How densely can fermions fill a Landau level with some angular momenta forbidden?

Two species of fermions, in equal numbers, occupy one Landau level of the infinite plane, with magnetic length 1, and m is a pair's relative angular momentum. We bound the greatest filling ν, in particles per flux quantum, at which (a) no like pair has m = 1, and no unlike pair m = 2; (b) no like pair has m = 1 or 3, and no unlike pair m = 1 or 2; (c) no like pair has m = 1 or 5, and no unlike pair m = 0, 2 or 3.

Ceilings on ν are rounded up, and ratios come from the printed numbers.

A particle has on average aₘ ≥ 0 partners of relative angular momentum m in its own species, and bₘ ≥ 0 in the other. The guiding centres Rⱼ have three nonnegative structure factors s = ⟨|Σⱼσⱼ exp(ik·Rⱼ)|²⟩/N, averaged over angles. In s₊, σ = 1 and the mean density's peak is removed; in s₋, σ = ±1 by species; and in sₓ, σ flips the species. With [f] = ∫s f exp(−x/2) dx, x = k² and Laguerre's Lₘ(x),

aₘ = ν − 2(−1)ᵐ + ([Lₘ]₊ + [Lₘ]₋)/2, bₘ = ν + ([Lₘ]₊ − [Lₘ]₋)/2, [Lₘ]ₓ = (−1)ᵐ(2 − bₘ).

The last relation holds because swapping a pair's labels is, by the statistics, swapping its positions. Likewise aₘ = 0 for even m. A nonnegative function has a nonnegative moment, and adding amplitudes until only ν is left caps ν. Interval arithmetic proves each inequality for all x ≥ 0.

(a) a₁ = b₂ = 0. Laughlin's Π(zᵢ − zⱼ)³, with the species apart, reaches ν = 1/3.
W₊ = 0.585L₀ + 0.235L₁ + 0.175L₂ = 0.995 − 0.585x + 0.175x²/2 ≥ 0
W₋ = 0.575L₀ + 0.225L₁ + 0.115L₂ = 0.915 − 0.455x + 0.115x²/2 ≥ 0
Y = 0.01L₀ − 0.01L₁ + 0.01L₂ = 0.01 − 0.01x + 0.01x²/2 ≥ 0

x | 0.5 | 1 | 2 | 4 | 7 | 10 | 15 | 48.3
W₊ | 0.724 | 0.498 | 0.175 | 0.055 | 1.188 | 3.895 | 11.91 | 177
W₋ | 0.702 | 0.518 | 0.235 | 0.015 | 0.548 | 2.115 | 7.028 | 113
Y | 0.006 | 0.005 | 0.010 | 0.050 | 0.185 | 0.410 | 0.985 | 11.19

So 0 ≤ [W₊]₊ + [W₋]₋ + [Y]ₓ = 2.04 − 1.99ν, and ν ≤ 1.0252.

(b) a₁ = a₃ = b₁ = b₂ = 0. Halperin's state, with powers 5 (like) and 3 (unlike), reaches ν = 1/4.
W₊ = 0.46L₀ + 0.245L₁ + 0.165L₂ + 0.08L₃ + 0.04L₄ = 0.99 − 0.975x + 0.645x²/2 − 0.24x³/6 + 0.04x⁴/24 ≥ 0
W₋ = W₊ ≥ 0

x | 0.5 | 1 | 2.5 | 3.5 | 9.2 | 9.4 | 9.5 | 15
W₊ | 0.578 | 0.299 | 0.008 | 0.063 | 0.109 | 0.110 | 0.113 | 8.303

So 0 ≤ [W₊]₊ + [W₋]₋ = 1.36 − 1.98ν, and ν ≤ 0.6869.

(c) a₁ = a₅ = b₀ = b₂ = b₃ = 0. Halperin's state, with powers 7 (like) and 4 (unlike), reaches ν = 2/11.
W₊ = 0.6245L₀ + 0.25L₁ + 0.125L₂ + 0.0005L₃ − 0.0005L₅ = 0.9995 − 0.499x + 0.1215x²/2 + 0.0045x³/6 − 0.0025x⁴/24 + 0.0005x⁵/120 ≥ 0
W₋ = 0.0015L₀ − 0.0005L₃ − 0.0005L₅ = 0.0005 + 0.004x − 0.0065x²/2 + 0.0055x³/6 − 0.0025x⁴/24 + 0.0005x⁵/120 ≥ 0
Y = 0.149L₀ − 0.25L₁ + 0.021L₂ + 0.066L₃ + 0.033L₄ = 0.019 − 0.122x + 0.417x²/2 − 0.198x³/6 + 0.033x⁴/24 ≥ 0

x | 0.3 | 0.5 | 1 | 2 | 3.6 | 4 | 8.4 | 11.7
W₊ | 0.855 | 0.765 | 0.562 | 0.249 | 0.010 | 0.001 | 1.195 | 3.640
W₋ | 0.001 | 0.002 | 0.002 | 0.001 | 0.001 | 0.001 | 0.004 | 0.032
Y | 0.0003 | 0.006 | 0.074 | 0.367 | 0.973 | 1.107 | 0.992 | 0.046

So 0 ≤ [W₊]₊ + [W₋]₋ + [Y]ₓ + 0.033b₄ = 1.778 − 1.999ν, and ν ≤ 0.8895.

Optimized ceilings on ν follow, first from the pair constraints up to a given m, and last with one group of them left out.

Constraints | (a) | (b) | (c) | Time
m ≤ 2 | 1.0001 | – | – | 0.03 s
m ≤ 3 | 1.0001 | 0.9622 | – | 0.06 s
m ≤ 5 | 0.9895 | 0.6667 | 0.8862 | 0.09 s
m ≤ 7 | 0.9569 | 0.6667 | 0.8669 | 0.1 s
m ≤ 11 | 0.9537 | 0.6444 | 0.8591 | 0.2 s
m ≤ 15 | 0.9535 | 0.6343 | 0.8554 | 0.2 s
m ≤ 19 | 0.9535 | 0.6334 | 0.8549 | 0.4 s
m ≤ 18 without aₘ ≥ 0 | 0.9574 | 0.6403 | 0.8555 | –
m ≤ 19 without bₘ ≥ 0 | 0.9535 | 0.6334 | 0.8685 | –
m ≤ 19 without sₓ ≥ 0 | 0.9535 | 0.6334 | 0.8773 | –

So the greatest filling lies (a) between 1/3 and 0.9535, a ratio of 2.86; (b) between 1/4 and 0.6334, a ratio of 2.53; (c) between 2/11 and 0.8549, a ratio of 4.70. With pair constraints alone, the relaxations' optima begin with these uncertified amplitudes, where 0 means under 0.0005:

m | 0 | 1 | 2 | 3 | 4 | 5 | 6 | 7 | 8 | 9
(a) aₘ | 0 | 0 | 0 | 4.66 | 0 | 1.35 | 0 | 0 | 0 | 2.26
(a) bₘ | 0.74 | 1.85 | 0 | 0.57 | 1.30 | 2.09 | 0.53 | 0.95 | 0.66 | 0.002
(b) aₘ | 0 | 0 | 0 | 0 | 0 | 5.09 | 0 | 0.93 | 0 | 0
(b) bₘ | 1.08 | 0 | 0 | 1.41 | 0.67 | 0.65 | 0.96 | 1.05 | 0.33 | 0.45
(c) aₘ | 0 | 0 | 0 | 4.22 | 0 | 0 | 0 | 0.14 | 0 | 3.90
(c) bₘ | 0 | 2.85 | 0 | 0 | 0.61 | 1.92 | 1.98 | 0 | 1.20 | 0